Choosing N-representability conditions beyond P, Q and G: two C–H σ bonds and one C–S σ bond of the molecule CS[SiH2]F with its C–S–Si angle at 75°

The molecule CH₅FSSi (SMILES CS[SiH2]F), with its C–S–Si angle set to 75°. Bond lengths in Å: C–S 1.82; C–H6 1.09; C–H7 1.08. We keep 6 electrons in 6 localized RHF/6-31G orbitals, and freeze the other 44. Filled in the mean field: 1 = σ(C–H6), 2 = σ(C–H7), 3 = σ(C–S). Empty: 4 = σ*(C–S), 5 = σ*(C–H7), 6 = σ*(C–H6).

H = Σ h_pq E_pq + ½ Σ (pq|rs)(E_pq E_rs − δ_qr E_ps), where E_pq = a_p†a_q + b_p†b_q, and a and b annihilate up and down electrons. Our bounds are for this finite model, defined by these rounded integrals, with h_pq = h_qp, (pq|rs) = (qp|rs) = (rs|pq) and all others zero. Repulsion integrals under 15 were replaced by their mean field. All energies are in millihartree.
h11 = −2950, h22 = −2930, h33 = −2753, h44 = −2099, h55 = −2061, h66 = −2055, h12 = −140, h13 = −145, h14 = −53, h15 = −52, h16 = −329, h23 = −140, h24 = −52, h25 = −336, h26 = −54, h34 = −448, h35 = −39, h36 = −51, h45 = 46, h46 = 25, h56 = 34
(11|11) = 687, (11|22) = 413, (11|33) = 379, (11|44) = 389, (11|55) = 415, (11|66) = 634, (22|22) = 682, (22|33) = 383, (22|44) = 393, (22|55) = 638, (22|66) = 416, (33|33) = 562, (33|44) = 502, (33|55) = 379, (33|66) = 376, (44|44) = 494, (44|55) = 393, (44|66) = 388, (55|55) = 647, (55|66) = 418, (66|66) = 634
(12|12) = 19, (13|13) = 17, (14|14) = 22, (15|15) = 20, (16|16) = 156, (23|23) = 18, (24|24) = 21, (25|25) = 158, (26|26) = 21, (34|34) = 129, (36|36) = 16, (45|45) = 20, (46|46) = 20, (56|56) = 20
(11|12) = 18, (11|13) = 16, (11|25) = 99, (11|26) = 27, (11|34) = 113, (11|36) = 26, (11|45) = −21, (22|12) = 22, (22|15) = 26, (22|16) = 95, (22|23) = 22, (22|34) = 112, (22|35) = 19, (22|46) = −26, (33|13) = 24, (33|14) = 26, (33|16) = 78, (33|23) = 22, (33|24) = 26, (33|25) = 78, (33|34) = 32, (33|56) = −17, (44|13) = 16, (44|14) = 17, (44|16) = 89, (44|23) = 16, (44|24) = 19, (44|25) = 90, (44|34) = 47, (55|12) = 15, (55|15) = 20, (55|16) = 100, (55|23) = 16, (55|25) = −17, (55|34) = 115, (55|46) = −22, (66|16) = −21, (66|25) = 101, (66|26) = 21, (66|34) = 114, (66|36) = 19, (66|45) = −16
(12|15) = 18, (12|26) = 17, (12|56) = 16, (13|14) = 17, (14|46) = 17, (15|26) = 16, (15|56) = 18, (16|25) = 41, (16|34) = 43, (23|24) = 18, (23|45) = 15, (24|45) = 18, (25|34) = 46, (26|56) = 18, (35|45) = 16, (36|46) = 16

How cheaply can we bound the energy E of the lowest singlet to within 0.7? The variational 2-RDM (two-electron reduced density matrix) lower bound, or bootstrap, is a semidefinite program. Its unknowns are the one- and two-body moments (expectation values), and it minimizes ⟨H⟩ under conditions that the true state meets. The moments that it finds, the minimizer, need not be those of any state. They can be taken real, and averaged over spin rotations. We start with the sum rules ⟨N⟩ = 6, ⟨E_pq N⟩ = 6⟨E_pq⟩ and ⟨S²⟩ = 0, and with ⟨O†O⟩ ≥ 0 for every O that removes two electrons (the P condition), adds two (Q) or moves one (G). At each step we try further conditions, going on to larger ones, up to a limit, if none gains much. We shortlist them by their results, and from that list keep the cheapest that meets the target, or else the cheapest that gains at least three quarters as much as the best.

For orbital 1, say, α1 = a1†a1, β1 = b1†b1, α1′ = 1 − α1, n1 = E11, m1 = 2 − n1, S1 is its spin, and z1, s1 and d1 project on zero, single and double occupation. A configuration lists the number of electrons in each orbital. The upper bound comes from a truncated configuration-interaction (CI) trial state, here multireference CISD (up to two electrons moved from 222000 or 220200), at −10792.86. Its main configurations, with their weights rounded down, are 222000 97.1%, 220200 0.87%, 202020 0.74%, 022002 0.73%, 211110 0.17%, 121101 0.13%. We build several such states with the help of full CI, which is affordable here, and pick one with a small error. Full CI also guides the search, by showing how much is left to gain. Numbers are computed in floating point unless they are called proved. Proved bounds are rounded outwards. Unproved energies and gains can be off by 1 in their last digit, as we round them so that they add up. Working uses the printed numbers, an expectation value given without working uses the unrounded moments, and a 0 may be a small number rounded.

Step 1. P, Q and G give −10796.25, which leaves a gap of 3.39. We show a few of the moments, rounded, in units of 10⁻⁴. We mostly pick ones that differ a lot from the trial state's, or that a test below depends on.
moment | meaning | trial state | minimizer
d6 | σ*(C–H6) doubly occupied | 77 | 92
z1 | σ(C–H6) empty | 76 | 93
m2m3 | holes in σ(C–H7) times holes in σ(C–S) | 23 | 158
m3n5 | holes in σ(C–S) times electrons in σ*(C–H7) | 22 | 156
S2·S6 | spin correlation of σ(C–H7) and σ*(C–H6) | 2 | 10
E52² | a pair from σ(C–H7) to σ*(C–H7) | −1723 | −1860
E21E65 | electrons from σ(C–H6) to σ(C–H7) and from σ*(C–H7) to σ*(C–H6) | −125 | −169
Against the trial state, the minimizer changes the terms of H that move no electrons by +5.2. Among the others, it saves most on moving a pair from σ(C–H7) to σ*(C–H7) (−2.2), then a pair from σ(C–H6) to σ*(C–H6) (−2.2), then a pair from σ(C–S) to σ*(C–S) (−0.7).
With K = n4 + n5 + n6 electrons excited, ⟨K(K − 1)⟩/⟨K⟩ would be 1 for double excitations alone. It is 1.03 in the trial state and 1.91 in the minimizer, whose excitations come in larger bunches.

Erdahl's T1 condition is ⟨O†O + OO†⟩ ≥ 0 for any sum O of products of three annihilators. The three-body terms cancel. T2 is like T1, but for products of a creator followed by two annihilators. The negative eigenvalues of the whole T1 matrix, over spin orbitals, add up to −773 in those units, with most weight on products of the orbitals 245 (8%), 235 (8%), 146 (7%) and 136 (6%). Those of T2 add up to −3923, led by 3†25 (3%), 4†34 (3%), 4†25 (3%) and 3†16 (3%).

To find the numbered tests, we scan thousands of simple inequalities at the minimizer, and pick a few that it breaks, favouring short ones with a large estimated gain. For contrast, we sometimes add one that it meets.

(1) The spin of σ(C–H7) can couple to σ*(C–H6) only while that holds one electron, and S2·S6 is −¾ in a singlet and ¼ in a triplet. So S2·S6 ≤ ¼ s6.
⟨¼ s6 − S2·S6⟩ = ¼(17) − 10 = −5.75, which is impossible. The trial state gives 4. Mixing in 5.75/9.75 ≈ 59% of the trial state would repair it, so alone it can close at most that much of the gap.

(2) This tests the amplitude for moving two electrons from σ(C–H6) and σ*(C–H7) to σ(C–H7) and σ*(C–H6) with the T2 operators u = b1†a1a6, v = b1†a2a5 and w = b2†a1a5, writing (u,v) for ⟨u†v + vu†⟩.
(u,u) = ⟨α1β1′α6 + α1′β1α6′⟩ = ⟨α1′ − α1′β1′ − α1′α6 + β1′α6⟩ = 101 − 93 − 99 + 92 = 1
(v,v) = ⟨β1′α2α5 + β1α2′α5′⟩ = ⟨α2′ − β1′α2′ + β1′α5 − α2′α5⟩ = 105 − 23 + 24 − 103 = 3
(w,w) = ⟨α1β2′α5 + α1′β2α5′⟩ = ⟨α1′ − α1′β2′ − α1′α5 + β2′α5⟩ = 101 − 23 − 17 + 93 = 154
(u,v) = ⟨a1†a6†a5a2⟩ = −1
(u,w) = ⟨−a6†b2†b1a5⟩ = 37
(v,w) = ⟨−a2†b2†b1a1⟩ = −18
For O = 5u − v − w, (O,O) = 25(1) + 3 + 154 − 10(−1) − 10(37) + 2(−18) = −214, which is impossible. The trial state gives 47. So alone it can close at most 214/261 ≈ 82% of the gap.

Braces limit O to some orbitals. Three sets in braces give the orbitals for each of O's three factors. Doublet or quartet limits O to that spin. We can ask that a few orbitals have a positive reduced density matrix, with only the electron numbers and spins that the other orbitals can complete. Its higher moments are new unknowns, shared with any other condition on those orbitals.
A condition's cost is its number of Lagrange multipliers: one for an equation or inequality, and r(r + 1)/2 for each spin block with r rows, which makes 2034 for P, Q and G. Its least eigenvalue is that of its matrix at the current minimizer, in the moments' units, with a row for each distinct product of operators. Its gain is the rise in the bound when we add it and solve again. A density matrix has a row for each allowed state. Higher moments are chosen to make the least eigenvalue as large as possible, even where kept conditions share them.
To search for good orbitals for a type of condition, we estimate the gains of many choices, solve with up to three of the most promising, and list the best. Other candidates may just take the orbitals of a numbered test. In all we solve with 19 conditions, and list 9.
condition | cost | least eigenvalue | gain
(1) alone | 1 | – | 0.00
(2) alone | 1 | – | 0.24
T1 on {1,2} | 3 | 9823 | 0.00
(2) with any coefficients | 6 | −8.3 | 0.32
quartet T1 on {2,3,4,5} | 10 | −2.4 | 0.02
(1) for every choice of orbitals | 30 | – | 0.00
T2 on {3,4} | 39 | −1.2 | 0.01
density matrix of {2,3,5} | 105 | −2.7 | 0.38
doublet T1 on {1,2}{5,6}{1,2,6} | 105 | −14 | 0.79
We keep doublet T1 on {1,2}{5,6}{1,2,6}, and the gap falls to 2.60.

Step 2.
moment | meaning | trial state | minimizer
m2n4 | holes in σ(C–H7) times electrons in σ*(C–S) | 29 | 168
n4n5 | electrons in σ*(C–S) times electrons in σ*(C–H7) | 22 | 161
n4n6 | electrons in σ*(C–S) times electrons in σ*(C–H6) | 18 | 105
E61² | a pair from σ(C–H6) to σ*(C–H6) | −1707 | −1792
E64² | a pair from σ*(C–S) to σ*(C–H6) | 34 | 82
⟨K(K − 1)⟩/⟨K⟩ is 1.80, against 1.03 in the trial state.

The negative eigenvalues of T1 add up to −758, led by 235 (9%), 245 (8%), 146 (8%) and 234 (7%). Those of T2 add up to −3569, led by 4†34 (3%), 4†35 (3%), 3†25 (3%) and 4†25 (3%).

(3) This tests the amplitude for moving a pair from σ*(C–S) to σ*(C–H6) with the T2 operators u = b6†a3a4, v = b4†a1a4 and w = b4†a3a6.
(u,u) = ⟨α3α4β6′ + α3′α4′β6⟩ = ⟨α4 − α3′α4 + α3′β6 − α4β6⟩ = 121 − 116 + 25 − 26 = 4
(v,v) = ⟨α1α4β4′ + α1′α4′β4⟩ = ⟨α4 − α1′α4 + α1′β4 − α4β4⟩ = 121 − 30 + 28 − 107 = 12
(w,w) = ⟨α3β4′α6 + α3′β4α6′⟩ = ⟨α6 + α3′β4 − α3′α6 − β4α6⟩ = 99 + 102 − 25 − 26 = 150
(u,v) = ⟨−a1†b6†b4a3⟩ = 5
(u,w) = ⟨−a6†b6†b4a4⟩ = −41
(v,w) = ⟨a3†a6†a4a1⟩ = −38
For O = 3u + v + w, (O,O) = 9(4) + 12 + 150 + 6(5) + 6(−41) + 2(−38) = −94, which is impossible. The trial state gives 64. So alone it can close at most 94/158 ≈ 59% of the gap.

(4) Let T = S1 + S2 + S3, the spin of σ(C–H6), σ(C–H7) and σ(C–S), and X = s3 − s1 − s2. If just 3 is singly occupied, X = 1 and a spin is left over, so T² ≥ ¾. Otherwise X ≤ 0. So T² ≥ ¾X.
⟨T² − ¾X⟩ = ⟨(3/2) s1 + (3/2) s2 + 2 S1·S2 + 2 S1·S3 + 2 S2·S3⟩ = (3/2)(24) + (3/2)(26) + 2(−9) + 2(2) + 2(−11) = 39, so it holds. The trial state gives 64.

We solve with 28 conditions, and list 12.
condition | cost | least eigenvalue | gain
(3) alone | 1 | – | 0.14
(3) with any coefficients | 6 | −9.5 | 0.15
density matrix of {3,4} | 15 | −0.22 | 0.01
doublet T1 on {2}{2,3}{4,5} | 21 | −9.6 | 0.10
T1 on {1,4,6} | 37 | −8.1 | 0.14
T2 on {3,4} | 39 | −0.89 | 0.01
T2 on {2,3}†{2}{4,5,6} | 99 | −9.4 | 0.08
density matrix of {1,2,3} | 105 | 0.06 | 0.00
density matrix of {2,3,5} | 105 | −2.4 | 0.26
T2 on {1,2,3}†{2}{4,5,6} | 216 | −12 | 0.21
T1 on {1,3,4,6} | 220 | −15 | 0.38
T1 on {4}{1,2,3,4}{3,4,5,6} | 289 | −20 | 0.42
We keep T1 on {1,3,4,6}, and the gap falls to 2.22.

Step 3.
moment | meaning | trial state | minimizer
z2 | σ(C–H7) empty | 78 | 90
m2n4 | holes in σ(C–H7) times electrons in σ*(C–S) | 29 | 174
n4n5 | electrons in σ*(C–S) times electrons in σ*(C–H7) | 22 | 166
E52² | a pair from σ(C–H7) to σ*(C–H7) | −1723 | −1802
E61² | a pair from σ(C–H6) to σ*(C–H6) | −1707 | −1776
⟨K(K − 1)⟩/⟨K⟩ is 1.68, against 1.03 in the trial state.

The negative eigenvalues of T1 add up to −540, led by 235 (9%), 245 (9%), 234 (8%) and 146 (6%). Those of T2 add up to −2479, led by 4†35 (4%), 4†34 (4%), 3†25 (4%) and 5†34 (3%).

(5) This tests the amplitude for moving two electrons from σ(C–H7) and σ*(C–S) to σ(C–S) and σ*(C–H7) with the T2 operators u = b2†a2b5, v = b3†a2b4, w = b1†a2b6 and x = a3†a2a4.
(u,u) = ⟨α2β2′β5 + α2′β2β5′⟩ = ⟨α2′ − α2′β2′ − α2′β5 + β2′β5⟩ = 103 − 90 − 89 + 99 = 23
(v,v) = ⟨α2β3′β4 + α2′β3β4′⟩ = ⟨α2′ − α2′β3′ − α2′β4 + β3′β4⟩ = 103 − 42 − 46 + 114 = 129
(w,w) = ⟨β1′α2β6 + β1α2′β6′⟩ = ⟨α2′ − β1′α2′ + β1′β6 − α2′β6⟩ = 103 − 15 + 93 − 13 = 168
(x,x) = ⟨α2α3′α4 + α2′α3α4′⟩ = ⟨α2′ − α2′α3′ − α2′α4 + α3′α4⟩ = 103 − 37 − 41 + 114 = 139
(u,v) = ⟨−b3†b5†b4b2⟩ = 52
(u,w) = ⟨−b2†b6†b5b1⟩ = 46
(u,x) = ⟨a3†b5†b2a4⟩ = 41
(v,w) = ⟨−b3†b6†b4b1⟩ = 39
(v,x) = ⟨a3†b4†b3a4⟩ = 15
(w,x) = ⟨a3†b6†b1a4⟩ = 43
For O = 7u − 2v − w − x, (O,O) = 49(23) + 4(129) + 168 + 139 − 28(52) − 14(46) − 14(41) + 4(39) + 4(15) + 2(43) = −422, which is impossible. The trial state gives 314.

T2′ extends T2 by letting each of its two squares add its own single annihilators, on any of the same orbitals, to O.
We solve with 24 conditions, and list 10.
condition | cost | least eigenvalue | gain
(5) with any coefficients | 10 | −8.4 | 0.19
T2 on {3,4} | 39 | −0.08 | 0.00
quartet T1 on {1,2,3,5,6} | 55 | −6.7 | 0.14
density matrix of {2,3,5} | 105 | −2.6 | 0.29
doublet T1 on {2,5}{2,3,4}{3,4,5} | 171 | −21 | 0.36
T1 on {2,5}{2,3,4}{3,4,5} | 181 | −21 | 0.36
T1 on {2,3,4,5} | 220 | −23 | 0.40
T1 on {4}{1,2,3,4}{3,4,5,6} | 289 | −17 | 0.34
T2′ on {2,4,5}†{2,3}{3,4} | 480 | −13 | 0.22
doublet T1 on {2,5}{2,3,4,6}{3,4,5,6} | 528 | −21 | 0.46
We keep doublet T1 on {2,5}{2,3,4}{3,4,5}, and the gap falls to 1.86.

Step 4. The unit is now 10⁻⁵.
moment | meaning | trial state | minimizer
d6 | σ*(C–H6) doubly occupied | 767 | 852
m2n4 | holes in σ(C–H7) times electrons in σ*(C–S) | 286 | 707
n4n5 | electrons in σ*(C–S) times electrons in σ*(C–H7) | 217 | 616
E61² | a pair from σ(C–H6) to σ*(C–H6) | −17072 | −17743
E21E65 | electrons from σ(C–H6) to σ(C–H7) and from σ*(C–H7) to σ*(C–H6) | −1250 | −1433
Against the trial state, the minimizer changes the terms of H that move no electrons by +4.04. Among the others, it saves most on moving a pair from σ(C–H6) to σ*(C–H6) (−1.05), then a pair from σ(C–H7) to σ*(C–H7) (−1.05), then two electrons from σ(C–H6) and σ(C–H7) to σ*(C–H7) and σ*(C–H6) (−0.64).
⟨K(K − 1)⟩/⟨K⟩ is 1.34, against 1.03 in the trial state.

The negative eigenvalues of T1 add up to −3055, led by 245 (9%), 146 (8%), 235 (8%) and 234 (8%). Those of T2 add up to −11983, led by 2†16 (4%), 3†25 (3%), 1†25 (3%) and 4†25 (3%).

(6) X = α1′ + α3′ − α4 takes integer values, so X(X − 1) ≥ 0.
⟨½X(X − 1)⟩ = ⟨α4 + α1′α3′ − α1′α4 − α3′α4⟩ = 1173 + 122 − 170 − 1115 = 10, so it holds. The trial state gives 17.7.

(7) This tests the amplitude for moving two electrons from σ(C–H6) and σ*(C–H7) to σ(C–H7) and σ*(C–H6) with the T2 operators u = b6†a1a6, v = b5†a2a6 and w = b3†a1a3.
(u,u) = ⟨α1α6β6′ + α1′α6′β6⟩ = ⟨α6 − α1′α6 + α1′β6 − α6β6⟩ = 974 − 931 + 838 − 852 = 29
(v,v) = ⟨α2β5′α6 + α2′β5α6′⟩ = ⟨α6 + α2′β5 − α2′α6 − β5α6⟩ = 974 + 849 − 106 − 121 = 1596
(w,w) = ⟨α1α3β3′ + α1′α3′β3⟩ = ⟨β3′ + α1′α3′ − α1′β3′ − α3′β3′⟩ = 1133 + 122 − 121 − 952 = 182
(u,v) = ⟨−a2†b6†b5a1⟩ = 258
(u,w) = ⟨−a3†b6†b3a6⟩ = −19
(v,w) = 0
For O = 12u − 2v + w, (O,O) = 144(29) + 4(1596) + 182 − 48(258) + 24(−19) − 4(0) = −2098, which is impossible. The trial state gives 611. So alone it can close at most 2098/2709 ≈ 77% of the gap.

We solve with 23 conditions, and list 11.
condition | cost | least eigenvalue | gain
(7) alone | 1 | – | 0.03
(7) with any coefficients | 6 | −14 | 0.03
doublet T1 on {5,6}{5,6}{1,2,3,4} | 136 | −49 | 0.08
quartet T1 | 210 | −56 | 0.16
T1 on {1,2,5,6} | 220 | −39 | 0.16
doublet T1 on {2,5}{2,3,4,6}{3,4,5,6} | 528 | −26 | 0.10
T2 on {2,3,4}†{2,3}{3,4,5} | 681 | −36 | 0.04
T1 on {1,3,5}{2,4,5}{1,2,3,4} | 721 | −67 | 0.22
T1 on {1,2,3,5,6} | 875 | −59 | 0.46
T2′ on {1,2,5,6}†{1,2}{1,5,6} | 1588 | −61 | 0.27
T1 on {1,2,3}{2,4,6}{1,3,4,5,6} | 1602 | −136 | 0.60
We keep T1 on {1,2,3,5,6}, and the gap falls to 1.40.

Step 5.
moment | meaning | trial state | minimizer
d5 | σ*(C–H7) doubly occupied | 770 | 817
d6 | σ*(C–H6) doubly occupied | 767 | 822
m2n4 | holes in σ(C–H7) times electrons in σ*(C–S) | 286 | 688
n4n5 | electrons in σ*(C–S) times electrons in σ*(C–H7) | 217 | 583
E52² | a pair from σ(C–H7) to σ*(C–H7) | −17231 | −17766
⟨K(K − 1)⟩/⟨K⟩ is 1.30, against 1.03 in the trial state.

The negative eigenvalues of T1 add up to −1472, led by 234 (10%), 245 (8%), 156 (7%) and 146 (7%). Those of T2 add up to −6341, led by 4†34 (5%), 5†34 (4%), 2†34 (4%) and 6†34 (3%).

(8) This tests the amplitude for moving two electrons from σ(C–H7) and σ*(C–S) to σ(C–S) and σ*(C–H7) with the T2 operators u = b5†b4a5, v = b6†b4a6, w = b2†b3a5 and x = b1†b3a6.
(u,u) = ⟨β4α5β5′ + β4′α5′β5⟩ = ⟨β5 + β4α5 − β4β5 − α5β5⟩ = 190
(v,v) = ⟨β4α6β6′ + β4′α6′β6⟩ = ⟨β6 + β4α6 − β4β6 − α6β6⟩ = 131
(w,w) = ⟨β2′β3α5 + β2β3′α5′⟩ = ⟨β3′ − β2′β3′ + β2′α5 − β3′α5⟩ = 1667
(x,x) = ⟨β1′β3α6 + β1β3′α6′⟩ = ⟨β3′ − β1′β3′ + β1′α6 − β3′α6⟩ = 1696
(u,v) = ⟨−a5†b6†b5a6⟩ = −70
(u,w) = ⟨b3†b5†b4b2⟩ = −517
(u,x) = 0
(v,w) = 0
(v,x) = ⟨b3†b6†b4b1⟩ = −386
(w,x) = ⟨−a6†b2†b1a5⟩ = 259
For O = 7u + 6v + 2w + x, (O,O) = 49(190) + 36(131) + 4(1667) + 1696 + 84(−70) + 28(−517) + 14(0) + 24(0) + 12(−386) + 4(259) = −1562, which is impossible. The trial state gives 610.

We solve with 11 conditions, and list 6.
condition | cost | least eigenvalue | gain
quartet T1 | 210 | −20 | 0.02
T2 on {1,2,5,6}†{3,4}{5,6} | 664 | −29 | 0.07
density matrix of {1,2,3,4} | 860 | −1.5 | 0.24
T1 on {1,2,3,4,5} | 875 | −48 | 0.20
T1 on {3,4}{3,5,6}{1,2,4,5,6} | 925 | −66 | 0.19
doublet T1 on {2,5,6}{2,3,4,5}{1,3,4,5,6} | 1711 | −82 | 0.34
The last addition has cut the gain of quartet T1 from 0.16 to 0.02. We keep doublet T1 on {2,5,6}{2,3,4,5}{1,3,4,5,6}, and the gap falls to 1.06.

Step 6. The unit is now 10⁻⁴.
moment | meaning | trial state | minimizer
m2 | holes in σ(C–H7) | 186 | 199
n6 | electrons in σ*(C–H6) | 178 | 189
m2n4 | holes in σ(C–H7) times electrons in σ*(C–S) | 29 | 44
E52² | a pair from σ(C–H7) to σ*(C–H7) | −1723 | −1774
E61² | a pair from σ(C–H6) to σ*(C–H6) | −1707 | −1754

The negative eigenvalues of T1 add up to −22, led by 344 (16%), 166 (12%), 334 (12%) and 134 (8%). Those of T2 add up to −192, led by 1†16 (5%), 5†25 (4%), 4†34 (4%) and 3†34 (4%).

(9) The spin of σ(C–H6) can't pair fully with σ(C–H7) and σ*(C–H6) at once. They have spin j ≤ 1, and its product with a spin ½ is at least −(j + 1)/2. So S1·(S2 + S6) ≥ −s1.
⟨s1 + S1·S2 + S1·S6⟩ = 28 + (−10) + (−15) = 3, so it holds. The trial state gives 5.9.

We solve with 20 conditions, and list 12. From a long list like this one we also drop some at random, but never the best of all.
condition | cost | least eigenvalue | gain
(9) alone | 1 | – | 0.00
density matrix of {1,3,4} | 105 | −0.09 | 0.01
quartet T1 | 210 | −0.35 | 0.00
T2 on {1,3,4} | 423 | −0.81 | 0.00
density matrix of {1,2,3,4} | 860 | −0.07 | 0.11
T1 on {1,2,3,4,6} | 875 | −1.8 | 0.07
doublet T1 on {1,3,6}{2,3,4,6}{1,2,4,5,6} | 1711 | −1.8 | 0.10
density matrices of {1,2,5,6} and {1,3,4,6} | 1720 | −0.08 | 0.22
all of T1 | 2695 | −2.4 | 0.18
T2′ on {1,2,3,4,6}†{1,3,4,6}{1,3,4,6} | 4560 | −2.2 | 0.05
T2 on {1,2,3,5,6}†{1,2,3}{1,2,3,4,5,6} | 11010 | −3.3 | 0.22
all of T2 | 27531 | −4.9 | 0.57
We keep all of T2, and the gap falls to 0.49.

These six additions cost 30613, and meet the target. Leaving out each addition in turn would lose 0.00, 0.00, 0.00, 0.00, 0.00 and 0.57. So doublet T1 on {2,5,6}{2,3,4,5}{1,3,4,5,6}, the costliest that the target can spare, could now be dropped, which would save 1711 and leave a gap of 0.49. For comparison, P, Q and G would leave 0.88 with all of T1 at a cost of 2695, or 0.49 with all of T2′ at a cost of 30201.

For the conditions that we kept, the Lagrange multipliers write H as a constant plus terms with nonnegative expectation values (a sum-of-squares certificate, too long to print). Rounding them and the trial state, checking in exact arithmetic and rounding the result outwards proves −10793.35 ≤ E ≤ −10792.86.
Evaluating the certificate in the trial state shows where the remaining gap is, rounded so as to add up: 0.01 in P, 0.01 in Q, 0.10 in G and 0.37 in all of T2. The other conditions have under 0.01 each. Full CI gives −10793.30, so 0.44 of the gap is the trial state's own error.